Is there a bond in the 6fδ state of NeH¹⁰⁺?

An electron in ℝ³ has H = −½Δ − 10/r_A − 1/r_B in atomic units, with A and B fixed R apart. In ξ = (r_A+r_B)/R and η = (r_B−r_A)/R, the level that becomes 6f in the united atom, 6fδ, has axial angular momentum m = 2, 2 nodes in ξ and one node in η. With its energy E(R), does W = E + 10/R have a well, or dip under its limit at infinite R?

Bounds are rounded outwards (lower ones down, upper ones up), with distances after "good to" rounded up. The percentage and the limit on t come from the printed numbers, and are rounded down.

5dδ and 6fδ never cross, so at large R they end at −2 (n = 5 on A) and −25/18 (n = 6 on A), 6fδ with parabolic numbers n₁ = 2, n₂ = 1. There W ≈ −25/18 + 9/R + 9/(10R²) + 261/(50R³) (uncertified), which repels at long range through the charges 1 and 9 of the fragments.

With E = −2p²/R², 2r_Ar_B(H−E) is the sum of X = −∂(ξ²−1)∂ + 4/(ξ²−1) + p²(ξ²−1) − 11Rξ on ξ > 1 and Y = −∂(1−η²)∂ + 4/(1−η²) + p²(1−η²) − 9Rη on |η| < 1. X's third eigenvalue α and Y's second β grow with p and cancel at the level, so 6fδ lies above a trial energy exactly when α + β > 0 there. On Laguerre and Legendre series, X and Y are diagonal plus a sum of squares. Dropping the squares beyond a cut gives exact floors under α and β, and zeroing the coefficients beyond it gives ceilings. At R = 43.6, cuts at N Laguerre and L Legendre terms give:
N | L | W ≥ | W ≤ | above −25/18?
4 | 15 | −1.597 | −1.043 | undecided
4 | 17 | −1.400 | −1.114 | undecided
4 | 19 | −1.320 | −1.155 | yes
4 | 21 | −1.224 | −1.174 | yes
4 | 24 | −1.186 | −1.181 | yes
4 | 27 | −1.183 | −1.181 | yes

By the virial theorem the product RE falls as R grows, with slope −⟨−½Δ⟩. So a floor under E at R keeps W ≥ −25/18 inwards as far as (RE + 10)/(−25/18). From R = 50:
E(50) ≥ −1.41, so RW ≥ 50×(−1.41) + 10 = −60.5, good to 43.6.
E(43.6) ≥ −1.42, so RW ≥ 43.6×(−1.42) + 10 = −51.912, good to 37.4.
E(37.4) ≥ −1.42, so RW ≥ 37.4×(−1.42) + 10 = −43.108, good to 31.1.
E(31.1) ≥ −1.42, so RW ≥ 31.1×(−1.42) + 10 = −34.162, good to 24.6.
E(24.6) ≥ −1.43, so RW ≥ 24.6×(−1.43) + 10 = −25.178, good to 18.2.
E(18.2) ≥ −1.45, so RW ≥ 18.2×(−1.45) + 10 = −16.39, good to 11.9.
E(11.9) ≥ −1.47, so RW ≥ 11.9×(−1.47) + 10 = −7.493, good to 5.4.
E(5.4) ≥ −1.54, so RW ≥ 5.4×(−1.54) + 10 = 1.684, which isn't negative.
These 8 steps (90 ms) prove W ≥ −25/18 for all R ≤ 50. They exclude neither a well above −25/18 nor one beyond 50. The 9/R alone would allow steps of 9/(25/18) ≈ 6.48; the first is 6.4, and the shortest but the last 6.2.

At R = 43.6, E ≤ −1.4112 lies at least 0.0223 under −25/18, which is at least 9.72% of the repulsion 10/43.6. Multiplying both charges by t and dividing R by t multiplies E by t² and the repulsion by t³, so 6fδ would dip under its limit for t < 0.0972.